Effective mass along ∇z from the ground state's density, in a hexagonal lattice with space group P6/mcc

In the infinite continuum, H = −∇² + (∇²√ρ)/√ρ has ground state √ρ, where

ρ = 1 − 0.15 C₁ − 0.25 C₂
C₁ = cos x + cos y + cos(x − y)
C₂ = [cos(3x − 2y) − cos(3x − y) − cos(2x − 3y) + cos(2x + y) + cos(x − 3y) − cos(x + 2y)] cos z

The coordinates are the phases of the reciprocal basis vectors, in which ∇² = ∂x² + ∂x∂y + ∂y² + 0.25∂z². For small k along ∇z the lowest band is φ|k|². Bound φ = m/m*, which is also a mean-field condensate's superfluid fraction at this density.

Bounds and percentage ranges are rounded outwards (lower limits down, upper ones up). Percentages come from the printed numbers.

For periodic u, the state √ρ exp(iκ(z + u)) has energy κ²J, where J = ⟨ρ|∇(z + u)|²⟩ is a mean over the cell. The best u is exact to order κ², so φ = min J/0.25. Subdividing the cell proves 0.11 ≤ ρ ≤ 2.07, so φ ≥ 0.11. By Cauchy–Schwarz, any conserved current also gives a lower bound. A uniform one gives φ ≥ 1/⟨1/ρ⟩ ≥ 0.84, and straight streamlines (Leggett) the mean of each line's harmonic mean, φ ≥ 0.89. At fixed z, ρ averages to 1, so no u(z) improves on φ ≤ 1.

Any u has a residual r = ∇·ρ∇(z + u), and correcting it would lower J by exactly ⟨r (−∇·ρ∇)⁻¹ r⟩. Replacing ρ there by its extremes puts the minimum between J − R/0.11 and J − R/2.07, where R = ⟨r (−∇²)⁻¹ r⟩. These twelve waves are needed, with −∇²f = tf:

wave | t | mean square
f₁ = [cos(3x − 2y) − cos(3x − y) − cos(2x − 3y) + cos(2x + y) + cos(x − 3y) − cos(x + 2y)] sin z | 7.25 | 3/2
f₂ = sin 2z | 1 | 1/2
f₃ = [cos x + cos y + cos(x − y)] sin 2z | 2 | 3/4
f₄ = [cos(2x − y) + cos(x − 2y) + cos(x + y)] sin 2z | 4 | 3/4
f₅ = [cos(3x − 2y) + cos(3x − y) + cos(2x − 3y) + cos(2x + y) + cos(x − 3y) + cos(x + 2y)] sin 2z | 8 | 3/2
f₆ = [cos(4x − 2y) + cos(2x − 4y) + cos(2x + 2y)] sin 2z | 13 | 3/4
f₇ = [cos(4x − 3y) − cos(4x − y) − cos(3x − 4y) + cos(3x + y) + cos(x − 4y) − cos(x + 3y)] sin z | 13.25 | 3/2
f₈ = [cos 4x + cos 4y + cos(4x − 4y)] sin 2z | 17 | 3/4
f₉ = [cos(5x − 4y) + cos(5x − y) + cos(4x − 5y) + cos(4x + y) + cos(x − 5y) + cos(x + 4y)] sin 2z | 22 | 3/2
f₁₀ = [cos 5x + cos 5y + cos(5x − 5y)] sin 2z | 26 | 3/4
f₁₁ = [cos(6x − 3y) + cos(3x − 6y) + cos(3x + 3y)] sin 2z | 28 | 3/4
f₁₂ = [cos(6x − 4y) + cos(6x − 2y) + cos(4x − 6y) + cos(4x + 2y) + cos(2x − 6y) + cos(2x + 4y)] sin 2z | 29 | 3/2

∇z·∇C₁ = 0 and ∇z·∇C₂ = −0.25 f₁. So u = 0 has r = 0.0625 f₁ and R = 0.0625²×(3/2)/7.25 ≈ 0.0008082, giving 0.9706 ≤ φ ≤ 0.9985. Next vary u in f₁.

−∇·(C₁∇f₁) = −(27/8) f₁ + (39/8) f₇
−∇·(C₂∇f₁) = (3/4) f₂ − (1/2) f₃ − f₄ + 2 f₅ − (13/4) f₆ − (17/4) f₈ + (11/2) f₉ − (13/2) f₁₀ − 7 f₁₁ + (29/8) f₁₂

With coefficient c₁, J = 0.25 − 0.1875 c₁ + 11.634375 c₁². Near its minimum, u = 0.0081 f₁ has J ≈ 0.249245 and
r = −0.000325625 f₁ + 0.00151875 f₂ − 0.0010125 f₃ − 0.002025 f₄ + 0.00405 f₅ − 0.00658125 f₆ + 0.005923125 f₇ − 0.00860625 f₈ + 0.0111375 f₉ − 0.0131625 f₁₀ − 0.014175 f₁₁ + 0.007340625 f₁₂.
Then R ≈ 3.68×10⁻⁵ (its largest parts being 23% from f₉, 15% from f₁₁ and 14% from f₁₀), so 0.9956 ≤ φ ≤ 0.9970. The best u has the symmetry of ∇z·∇ρ, and all such waves up to a cutoff give:

symmetrized waves in u | J/0.25 ≤ | φ ≥ | φ ≤ | width/(1 − φ) | time
8 with t ≤ 7.25 | 0.9970 | 0.9957 | 0.9970 | 41% | 1 ms
19 with t ≤ 13 | 0.9970 | 0.9958 | 0.9969 | 35% | 1 ms
42 with t ≤ 22 | 0.99689 | 0.99630 | 0.99686 | 18% | 1 ms
93 with t ≤ 38 | 0.996826 | 0.996734 | 0.996821 | 2.7% | 2 ms
210 with t ≤ 65 | 0.996815 | 0.996798 | 0.996814 | 0.50% | 4 ms
436 with t ≤ 107 | 0.9968128 | 0.9968096 | 0.9968127 | 0.097% | 11 ms

So 1.0031974 ≤ m*/m ≤ 1.0032007. The table's percentages take 1 − φ as 0.0031873. Second order in ρ − 1 gives 1 − 0.0008082/0.25, which is provably too low, by 1.3% to 1.5% of 1 − φ. Along ∇x, φ lies in [0.9297, 0.9341], so that direction is heavier.

Changing the modulation gives:

ρ | second order | certified φ
1 − 0.075 C₁ − 0.125 C₂ | 0.99919 | [0.99920, 0.99921]
1 + 0.075 C₁ + 0.125 C₂ | 0.99919 | [0.99915, 0.99916]
1 − 0.25 C₂ | 0.99677 | [0.99654, 0.99658]
1 − 0.15 C₁ | 1 | 1